Lattice gas on the maple-leaf lattice, with a hard core, V₁″, V₂ and V₂′

The infinite maple-leaf lattice consists of the integer points (x, y) with x + 3y not divisible by 7, with metric R² = x² + xy + y². Each site has an occupation n = 0 or 1, and H = Σ V nᵢnⱼ, counting each pair once, with couplings labelled by symmetry class. No two particles may form a pair of class 1 or 1′.

class | R² | example | pairs per site
1 | 1 | (1,0) to (2,0) | 1
1′ | 1 | (1,0) to (0,1) | 1
1″ | 1 | (0,1) to (1,1) | 1/2
2 | 3 | (−1,0) to (0,1) | 1
2′ | 3 | (2,0) to (0,1) | 1

Bound the least energy per site E₀ at each density θ from 0 to close packing, for (V₁″, V₂, V₂′) = (5, 2, −1), (12, 1, 1), (8, 1, 2) and (10, 2, −5).

With spatial averages θ = ⟨n⟩ and P = ⟨nᵢnⱼ⟩, the energy per site is E = (1/2)V₁″P₁″ + V₂P₂ + V₂′P₂′. An inequality that holds in every state of a small cluster can be averaged over all the cluster's symmetry images. That makes it a linear constraint on these moments in any configuration, periodic or not. Below, a, b, c, … are the values on a cluster's sites, in order, and brackets give the classes of their pairs. Coexisting domains of two structures attain the chord between their points (θ, E). Kanamori's method proves a chord to be E₀ by writing E minus the chord as a sum of nonnegative terms.

For (5, 2, −1), E = (5/2)P₁″ + 2P₂ − P₂′. A search of periodic cells suggests these structures, with moments (θ, P₁″, P₂, P₂′):
I: the empty lattice; (0, 0, 0, 0); E = 0
II: particles only at (0,−1), (2,0), (0,1), (3,1), (5,1), (0,4), with periods (6,−2), (2,4) (24-site cell); (1/4, 0, 0, 1/4); E = −1/4
III: particles only at (2,−2), (4,−2), (−2,−1), (0,−1), (2,0), (−2,1), (0,1), (3,1), (−1,3), (2,3), (4,3), (0,4), with periods (7,0), (0,7) (42-site cell); (2/7, 0, 0, 1/7); E = −1/7
IV: particles only where 2x − y ≡ 1, 5, 9, 13 mod 14 (12-site cell); (1/3, 1/6, 0, 1/6); E = 1/4

On the pair a (2,0), b (0,1) [in class 2′], L₁ = ⟨a(1−b)⟩ = θ − P₂′ ≥ 0.
Chord I–II is exact, as E + θ = L₁ + (5/2)P₁″ + 2P₂ ≥ 0.
On the 5-site cluster a (2,0), b (0,1), c (1,1), d (2,1), e (0,2) [ac, be, cd, ce excluded; ad in class 1″; de in 2; ab in 2′], L₂ = ⟨ade + a(1−b)(1−e) + (1−a)(1−c)(1−d)(1−e)⟩ = 1 − 3θ + P₁″ + P₂ − P₂′ ≥ 0.
Chord II–III is exact, as E − (3θ − 1) = L₂ + (3/2)P₁″ + P₂ ≥ 0.
On the rhombus a (1,0), b (2,0), c (0,1), d (1,1) [ab, ac, ad, bd excluded; cd in 1″; bc in 2′], the integer N = a+b+c+d has ⟨N⟩ = 4θ and ⟨N²⟩ = 4θ + 2P₁″ + 2P₂′, so (N−1)(N−2) ≥ 0 gives L₃ = 1 − 4θ + P₁″ + P₂′ ≥ 0.
Chord III–IV is exact, as E − ((33/4)θ − 5/2) = (7/4)L₂ + (3/4)L₃ + (1/4)P₂ ≥ 0.
On (1,0), (2,0), (1,1) [all pairs excluded], only one particle fits, so L₄ = 1 − 3θ ≥ 0.
Also 1/3 − θ = (1/3)L₄, so IV is close-packed.

So at chemical potential μ the ground state has θ = 1/4 for −1 < μ < 3 and θ = 2/7 for 3 < μ < 33/4. A linear program at fixed θ also bounds E₀, starting from the range that the one-site moment leaves each term alone (Fréchet's inequalities). The table gives its bound at the θ of II, III and IV as larger clusters are admitted, and the worst gap there, relative to |E| = 1/4 of II.

θ | 1/4 | 2/7 | 1/3 | gap
each term alone (Fréchet) | −1/4 | −2/7 | −1/3 | 233%
plus L on ≤ 3 sites | −1/4 | −2/7 | −1/3 | 233%
plus L on ≤ 4 sites | −1/4 | −2/7 | −1/3 | 233%
plus L on ≤ 5 sites | −1/4 | −1/7 | 1/4 | 0

For (12, 1, 1), E = 6P₁″ + P₂ + P₂′. The candidates are:
I: θ = 0, E = 0
V: particles only at (0,−1), (2,−1), (0,1), (2,1), (0,3), (0,5), with periods (6,−2), (2,4) (24-site cell); (1/4, 0, 0, 0); E = 0
III: θ = 2/7, E = 1/7
VI: particles only where x − y ≡ 0 mod 3 (18-site cell); (1/3, 0, 1/3, 1/3); E = 2/3

Chord I–V is exact, as E = 6P₁″ + P₂ + P₂′ ≥ 0.
Chord V–III is exact, as E − (4θ − 1) = L₃ + 5P₁″ + P₂ ≥ 0.
Chord III–VI is exact, as E − (11θ − 3) = L₂ + 2L₃ + 3P₁″ ≥ 0.
So θ = 1/4 for 0 < μ < 4 and θ = 2/7 for 4 < μ < 11. At θ = 1/3 the linear program's bound, with Fréchet's inequalities always kept, drops from 2/3 to 1/3 without L₂ and 0 without L₃. No other single L matters there.

For (8, 1, 2), E = 4P₁″ + P₂ + 2P₂′. The candidates are:
I: θ = 0, E = 0
V: θ = 1/4, E = 0
III: θ = 2/7, E = 2/7
IV: θ = 1/3, E = 1

Chord I–V is exact, as E = 4P₁″ + P₂ + 2P₂′ ≥ 0.
Chord V–III is exact, as E − (8θ − 2) = 2L₃ + 2P₁″ + P₂ ≥ 0.
Chord III–IV is exact, as E − (15θ − 4) = L₂ + 3L₃ ≥ 0.
So θ = 1/4 for 0 < μ < 8 and θ = 2/7 for 8 < μ < 15. At θ = 1/3 the linear program's bound drops from 1 to 2/3 without L₂ and 0 without L₃. No other single L matters there.

For (10, 2, −5), E = 5P₁″ + 2P₂ − 5P₂′. The candidates are:
I: θ = 0, E = 0
II: θ = 1/4, E = −5/4
VI: θ = 1/3, E = −1

Chord I–II is exact, as E + 5θ = 5L₁ + 5P₁″ + 2P₂ ≥ 0.
Chord II–VI is exact, as E − (3θ − 2) = 3L₁ + 2L₂ + 3P₁″ ≥ 0.
So θ = 1/4 for −5 < μ < 3.

The searches whose results were kept took 0.05 s, with candidate clusters and inequalities already listed.